H, 30 bohr off the centre of a cavity of radius 40, m = 2: a two-sided bound from Temple's inequality, and the terms that raise the lower bound

An electron moves at distance a from a nucleus A of charge 1, fixed on the z axis at z = −15. Its distance from the point B on that axis at z = 15 is b, and a hard wall confines it to b ≤ 40. E is the lowest level with angular momentum 2 about the z axis. In atomic units
  H = −∇²/2 + V, with V = −1/a.
The task is to bound E from both sides, without a basis set. Proved bounds are rounded outwards at each step, starting from unrounded values. The window and the final percentages come from the printed energies, and a number after “at most” is rounded up.

The configurations are |a − b| ≤ 30 ≤ a + b with b ≤ 40. Let c = (a² + b² − 900)/(2ab), the cosine of the angle between the directions to A and B. The lowest state is unique and has no nodes beyond those that its symmetry forces, so it is χ times a function of a and b, where χ = (x + iy)². As ∇²χ = 0, ∇²(χf) = χΔf, where Δf = ∇²f + 2∇χ·∇f/χ. Then
  |∇a|² = 1, |∇b|² = 1, ∇a·∇b = c, Δa = 6/a, Δb = 6/b.

Let E₁ be the next level among states of this form, or the start of their continuum if there is none. On these states (H − E)(H − E₁) ≥ 0, as no level lies between. For a trial state with mean ⟨H⟩ < E₁ and variance σ² = ⟨H²⟩ − ⟨H⟩², that gives
  ⟨H⟩ − σ²/(E₁ − ⟨H⟩) ≤ E ≤ ⟨H⟩ (Temple's inequality).
E₁ may be replaced by a proved lower bound that is still above ⟨H⟩, but not by a variational estimate, which is too high. So first bound E₁ from below.

Share the kinetic energy between K = −κ∇²/2 − 1/a and L = −η²∇²/2, with κ + η² = 1.
Take K first, without the wall. This is hydrogen-like, with levels −1/(2κn²), and among all states with this angular momentum about the axis there is one with n = 3 below those with n = 4. So its two lowest levels are at least K₀ = −1/(18κ) and K₁ = −1/(32κ).
Now take L. The kinetic energy's levels are η²j²/3200, where for the two lowest of this symmetry j is the first zero of the Bessel function of order 5/2 (j² > 33.21) or 7/2 (j² > 48.83). So its two lowest levels are at least L₀ = 0.01037η² and L₁ = 0.01525η².
By Weyl's inequality, E₁ is at least K₁ + L₀ and at least K₀ + L₁. Scan η from 0 to 0.95 in steps of 0.05. Some of the results, including the best, are:
  η | K₁ + L₀ | K₀ + L₁
  0 | −0.0313 | −0.0556
  0.3 | −0.0335 | −0.0597
  0.6 | −0.0451 | −0.0814
  0.9 | −0.1561 | −0.2801
The best is η = 0, which proves E₁ ≥ −0.0313.

So use E₁ ≥ −0.0313. Now take ψ = χwP exp(−S), where w = 1600 − b² vanishes on the wall. For any function g,
  H(χg exp(−S)) = χ(Wg + ∇S·∇g − Δg/2) exp(−S), with W = V + ΔS/2 − |∇S|²/2.
The variance is the mean square of Hψ/ψ − ⟨H⟩, the deviation of the local energy. Each round shows how much of it lies in a few regions, but chooses its term by scanning a fixed list of 11 terms for P and 2 for S. A constant in a denominator is tried at two values, and the better is used. Terms are ranked by the lower bound that they give. The best term, one of the next four, the one with the lowest ⟨H⟩ and a few drawn at random are shortlisted and optimized more thoroughly, and the best of them is kept. A large variational calculation, which is no part of the proof, is done first to set the regions and the constants, to measure gains and to judge when to stop.
The tables below are only computed. Those of the shortlists use unrounded values, and leave out near-ties with the best. For each state that is kept, P is optimized again after S is rounded, and ⟨H⟩ and σ² are enclosed by quadrature with rigorous error bounds.

Start with S = 0.27a and P = 1.
Then ⟨H⟩ ≈ −0.049587 and σ² ≤ 1.07×10⁻⁴. Temple's correction is at most 1.07×10⁻⁴/0.0182 ≤ 0.00588, which proves −0.05547 ≤ E ≤ −0.04958.

Round 1. The variance in a few regions, which may overlap, is:
  region | probability | share of σ² | mean deviation there
  a < 5.3 | 3% | 24% | −0.024
  a > 15 | 23% | 18% | 0.0056
  b > 35 | 4% | 28% | −0.023
With all the parameters optimized again for each shortlisted term:
  term | its coefficient | ⟨H⟩ | σ² | lower bound
  a² in S | −0.0024 | −0.048683 | 1.02×10⁻⁴ | −0.05455
  a³b² in P | 0.00000015 | −0.049511 | 8.82×10⁻⁵ | −0.05435
  b² in S | −0.0014 | −0.052772 | 1.90×10⁻⁵ | −0.05366
Keep b² in S. Rounded, S = 0.326a − 0.0014b² and P = 1.
Then ⟨H⟩ ≈ −0.0527478 and σ² ≤ 1.96×10⁻⁵. Temple's correction is at most 1.96×10⁻⁵/0.0214 ≤ 9.16×10⁻⁴, which proves −0.053664 ≤ E ≤ −0.052747.

Round 2. The variance in a few regions, which may overlap, is:
  region | probability | share of σ² | mean deviation there
  a < 5.3 | 7% | 5% | −0.0026
  a > 15 | 10% | 12% | 0.0018
  b > 35 | 9% | 47% | −0.001
With all the parameters optimized again for each shortlisted term:
  term | its coefficient | ⟨H⟩ | σ² | lower bound
  a in P | no gain (meaning under about 1% of what is left to gain)
  ab⁴ in P | 0.000000017 | −0.052786 | 1.40×10⁻⁵ | −0.05344
  b⁴ in P | 0.00000027 | −0.052821 | 1.48×10⁻⁵ | −0.05351
  b² in P | no gain
  a³ in P | 0.000052 | −0.052591 | 2.11×10⁻⁵ | −0.05358
Keep ab⁴ in P, although b⁴ in P gives a lower ⟨H⟩. Rounded, S = 0.34a − 0.001b² and P = 1 + 0.000000018ab⁴.
Then ⟨H⟩ ≈ −0.0527887 and σ² ≤ 1.41×10⁻⁵. Temple's correction is at most 1.41×10⁻⁵/0.0214 ≤ 6.59×10⁻⁴, which proves −0.053448 ≤ E ≤ −0.052788.

Round 3. The variance in a few regions, which may overlap, is:
  region | probability | share of σ² | mean deviation there
  a < 5.3 | 7% | 7% | −0.0020
  a > 15 | 10% | 19% | 0.0021
  b > 35 | 9% | 53% | −0.0003
With all the parameters optimized again for each shortlisted term:
  term | its coefficient | ⟨H⟩ | σ² | lower bound
  a³b² in P | −0.000000017 | −0.052780 | 1.40×10⁻⁵ | −0.05343
  ab² in P | −0.000047 | −0.052902 | 8.52×10⁻⁶ | −0.05330
  b²/(20 + a) in P | −0.0033 | −0.052784 | 1.38×10⁻⁵ | −0.05343
  b⁴ in P | 0.000000082 | −0.052796 | 1.36×10⁻⁵ | −0.05343
  a² in S | no gain
Keep ab² in P. Rounded, S = 0.305a − 0.0012b² and P = 1 + 0.000000025ab⁴ − 0.000047ab².
Then ⟨H⟩ ≈ −0.0529041 and σ² ≤ 8.52×10⁻⁶. Temple's correction is at most 8.52×10⁻⁶/0.0216 ≤ 3.95×10⁻⁴, which proves −0.053300 ≤ E ≤ −0.052904.

Round 4. The variance in a few regions, which may overlap, is:
  region | probability | share of σ² | mean deviation there
  a < 5.3 | 8% | 3% | −0.0007
  a > 15 | 9% | 19% | 0.0003
  b > 35 | 8% | 75% | −0.0019
With all the parameters optimized again for each shortlisted term:
  term | its coefficient | ⟨H⟩ | σ² | lower bound
  b² in P | −0.000087 | −0.0529029 | 8.44×10⁻⁶ | −0.053293
  a in P | 0.17 | −0.0529254 | 4.83×10⁻⁶ | −0.053149
  a⁴ in P | −0.00000060 | −0.0528537 | 9.28×10⁻⁶ | −0.053284
  a³ in P | no gain
Keep a in P. Rounded, S = 0.38a − 0.0014b² and P = 1 + 0.00000011ab⁴ − 0.000238ab² + 0.185a.
Then ⟨H⟩ ≈ −0.0529185 and σ² ≤ 5.04×10⁻⁶. Temple's correction is at most 5.04×10⁻⁶/0.0216 ≤ 2.34×10⁻⁴, which proves −0.053153 ≤ E ≤ −0.052918.

Round 5. The variance in a few regions, which may overlap, is:
  region | probability | share of σ² | mean deviation there
  a < 5.3 | 8% | 9% | 0.0003
  a > 15 | 8% | 29% | −0.0017
  b > 35 | 8% | 57% | −0.0006
With all the parameters optimized again for each shortlisted term:
  term | its coefficient | ⟨H⟩ | σ² | lower bound
  a² in P | 0.0061 | −0.0529110 | 3.78×10⁻⁶ | −0.053086
  a³ in P | 0.00053 | −0.0529334 | 3.81×10⁻⁶ | −0.053109
  a² in S | no gain
  b²/(5 + a) in P | 0.00086 | −0.0529253 | 4.69×10⁻⁶ | −0.053142
Keep a² in P, although a³ in P gives a lower ⟨H⟩. Rounded, S = 0.42a − 0.0015b² and P = 1 + 0.00000018ab⁴ − 0.00041ab² + 0.3a + 0.0054a².
Then ⟨H⟩ ≈ −0.0529211 and σ² ≤ 3.62×10⁻⁶. Temple's correction is at most 3.62×10⁻⁶/0.0216 ≤ 1.68×10⁻⁴, which proves −0.053090 ≤ E ≤ −0.052921.
In one more round, the best term closes less than a fifth of the gap from the last table's best bound to the large calculation's E, so stop here.

The window is 1.7×10⁻⁴ wide. The large variational calculation gives E ≈ −0.052962 and E₁ ≤ −0.0282 (computed). So 76% of the window lies below E, and a better bound on E₁ could cut Temple's correction by at most 13%.